The critical coupling of a confined well on the line

(a) A particle on the line is kept in |x| < 1, with ∂ψ/∂n = −ψ at |x| = 1. It has H = p² − λv, with ħ = 1 and v = x⁴. Enclose the coupling λ₁ above which it has a negative level.
(b) Enclose the coupling λ₁ above which it has a negative level among odd states. The rest is as in (a).

Bounds are rounded outwards (lower ones down, upper ones up), and β is rounded up. Gaps and percentages come from the rounded numbers as printed.

(a) The lowest state f is even, so work on 0 < x < 1. The wall sets f′(1) = −f(1). Let G invert f ↦ −f″; here Gxⁿ = (n + 3 − xⁿ⁺²)/((n + 1)(n + 2)). Then 1/λ₁ is the top eigenvalue of the positive Birman–Schwinger operator K = Gv. The trace of K is (Gv)(0) = 7/30, so λ₁ ≥ 30/7 > 4.28571.

For f > 0 and g = Kf, −g″ = vf, so Barta's inequality and the Rayleigh quotient of g give inf f/g ≤ λ₁ ≤ ∫vfg/∫vg². Integrals use ∫xⁿ = 1/(n + 1) with the weight.

With f = 1, vf = x⁴ and g = (1/30)h, where h = 7 − x⁶.
  (7 − x⁶)(f/g − 30/7) = 30x⁶/7 ≥ 0
  ∫vfh = 7/5 − 1/11 = 72/55
  ∫vh² = 49/5 − 14/11 + 1/17 = 8028/935
So λ₁ ≥ 30/7 > 4.28571 and λ₁ ≤ 30·(72/55)/(8028/935) = 1020/223 < 4.57400.

By the trace, K's other eigenvalues are at most 7/30 − 223/1020 ≤ 0.015 = β. This f has ∫vf² = 1/5, and Temple's inequality for K gives λ₁ ≥ (∫vfg − β∫vf²)/(∫vg² − β∫vfg) = (12/275 − 0.015·(1/5))/(223/23375 − 0.015·(12/275)) = 37995/8308 > 4.57330.

So 4.57330 ≤ λ₁ ≤ 4.57400, a gap of 0.015% of λ₁ itself. Numerically (uncertified) λ₁ ≈ 4.573661. On the same scale the lower bounds 4.28571, 4.28571 and 4.57330 miss it by 6.3%, 6.3% and 0.0079%, and the upper by 0.0074%.

(b) Writing ψ = xf(|x|) makes f a radial function in 3 dimensions, with ∇²f = f″ + 2f′/x and weight x². Below, x stands for |x|. The wall sets f′(1) = −2f(1). Let G invert f ↦ −∇²f; here Gxⁿ = ((n + 4)/2 − xⁿ⁺²)/((n + 2)(n + 3)). The trace of K is (Gv)(0) = 2/21, so λ₁ ≥ 21/2 = 10.5.

For f > 0 and g = Kf, −∇²g = vf, so Barta's inequality and the Rayleigh quotient of g give inf f/g ≤ λ₁ ≤ ∫vfg/∫vg². Integrals use ∫xⁿ = 1/(n + 3) with the weight.

With f = 1, vf = x⁴ and g = (1/42)h, where h = 4 − x⁶.
  (2 − x³)(2 + x³)(f/g − 21/2) = 21x⁶/2 ≥ 0
  ∫vfh = 4/7 − 1/13 = 45/91
  ∫vh² = 16/7 − 8/13 + 1/19 = 2979/1729
So λ₁ ≥ 21/2 = 10.5 and λ₁ ≤ 42·(45/91)/(2979/1729) = 3990/331 < 12.0544.

By the trace, K's other eigenvalues are at most 2/21 − 331/3990 ≤ 0.013 = β. This f has ∫vf² = 1/7, and Temple's inequality for K gives λ₁ ≥ (∫vfg − β∫vf²)/(∫vg² − β∫vfg) = (15/1274 − 0.013·(1/7))/(331/338884 − 0.013·(15/1274)) > 12.0397.

So 12.0397 ≤ λ₁ ≤ 12.0544, a gap of 0.12% of λ₁ itself. Numerically (uncertified) λ₁ ≈ 12.04866. On the same scale the lower bounds 10.5000, 10.5000 and 12.0397 miss it by 13%, 13% and 0.074%, and the upper by 0.048%.